A Landau-level droplet of ten bosons at L = 43 with contact repulsion: bounds from smaller clusters

Ten bosons in the plane are restricted to one Landau level, with orbitals of angular momentum 0, 1, 2, … and total angular momentum L = 43, which leaves 25,608 states. A pair of relative angular momentum m (even) has the energy V_m = 1 at m = 0 and 0 beyond. Bound the least interaction energy E.

Bounds are rounded outwards (lower ones down, upper ones up), the certificate's constant down, and the first term of each S(x) up. Gaps come from the printed numbers.

The energy is Σ V_m n_m, where n_m ≥ 0 is the mean number of pairs with that m, so conditions on the n_m bound it from below. The m of the 45 pairs sum to 10/2 times the part of L that isn't in the centre of mass, so Σ m n_m ≤ 10·43/2 = 215, a mean m ≤ 43/9. That allows n₂ = 45, so it gives only E ≥ 0.

The guiding-centre structure factor at wave number √x is a mean square. Averaged over directions, that says S(x) = 5 exp(x/2) + Σ n_m L_m(x) ≥ 0, with Laguerre's L_m. With the first term rounded up, that optimum has S(1.5) ≈ 10.59 + 45·(−0.875) ≈ −28.8. Imposing it at 19 points up to x = 5 gives 2.09, at n₀ ≈ 2.10, n₂ ≈ 22.66, n₆ ≈ 6.28, n₈ ≈ 10.57 and n₁₄ ≈ 3.39 (rounded afterwards). The rounded certificate is V_m ≥ 0.3503 − 0.0367 m + 0.512 L_m(0.8) + 0.11 L_m(2) + 0.027 L_m(2.5) for m = 0, 2, …, 42, so E ≥ 45·0.3503 − 0.0367·215 − 0.512·7.46 − 0.11·13.6 − 0.027·17.46 ≥ 2.08. The unrounded certificate, which isn't printed, proves the stronger 2.09.

Clusters give another bound. Let e_k(M) be the least energy of k particles with angular momentum M. Any k of the ten have the same energy per pair as the whole, and a mean internal M ≤ 43(k − 1)/9, so the lower convex hull of e_k over all M ≤ 43 bounds that energy. Only M near the mean are listed, but the hull also takes in the others, bounded by diagonalization or by the hull for k − 1.
k = 3, mean M ≤ 86/9: the bound on e₃(6) is already 0, so there is no gain.
k = 4, mean M ≤ 43/3: the bound on e₄(12) is already 0, so there is no gain.
k = 5, mean M ≤ 172/9: for M = 15 to 24, e₅ ≥ 0.6294, 0.6294, 0.6294, 0.6294, 0.6294, 0, 0, 0, 0, 0. The hull rests on M = 15 and 20, so E ≥ (45/10)·[(8/45)·0.6294 + (37/45)·0] ≥ 0.50.
k = 6, mean M ≤ 215/9: for M = 19 to 28, e₆ ≥ 1.7095, 1.1409, 1.1409, 1.1409, 1.1409, 0.6185, 0.6185, 0.6185, 0.6185, 0.6185. The hull rests on M = 20 and 24, so E ≥ (45/15)·[(1/36)·1.1409 + (35/36)·0.6185] ≥ 1.89.

From above, the best single configuration, in the orbitals 0³ 5⁶ 13¹ (exponents are occupations), has n₀, n₂, …, n₁₄ ≈ 8.21, 14.71, 8.37, 3.07, 3.73, 4.63, 0.07, 0.46 and, from all its unrounded n_m, E ≤ 8.21. Diagonalization gives 4.84, 15.54, 6.65, 6.47, 5.05, 2.72, 1.72, 1.21 and E ≤ 4.85.
bound | largest matrix | E ≥ | gap/4.85 | time
pairs | 1 | 0.00 | 100% | –
pairs and S(x) | 1 | 2.09 | 57% | 30 ms
k = 3 | 24 | 0.00 | 100% | 10 ms
k = 4 | 94 | 0.00 | 100% | 20 ms
k = 5 | 333 | 0.50 | 90% | 90 ms
k = 6 | 1206 | 1.89 | 61% | 2 s

For L = 40 to 45, the best of these methods, rerun at each L, put E in [2.64, 5.16], [2.46, 5.16], [2.28, 4.87], [2.09, 4.85], [1.91, 4.45], [1.73, 4.11].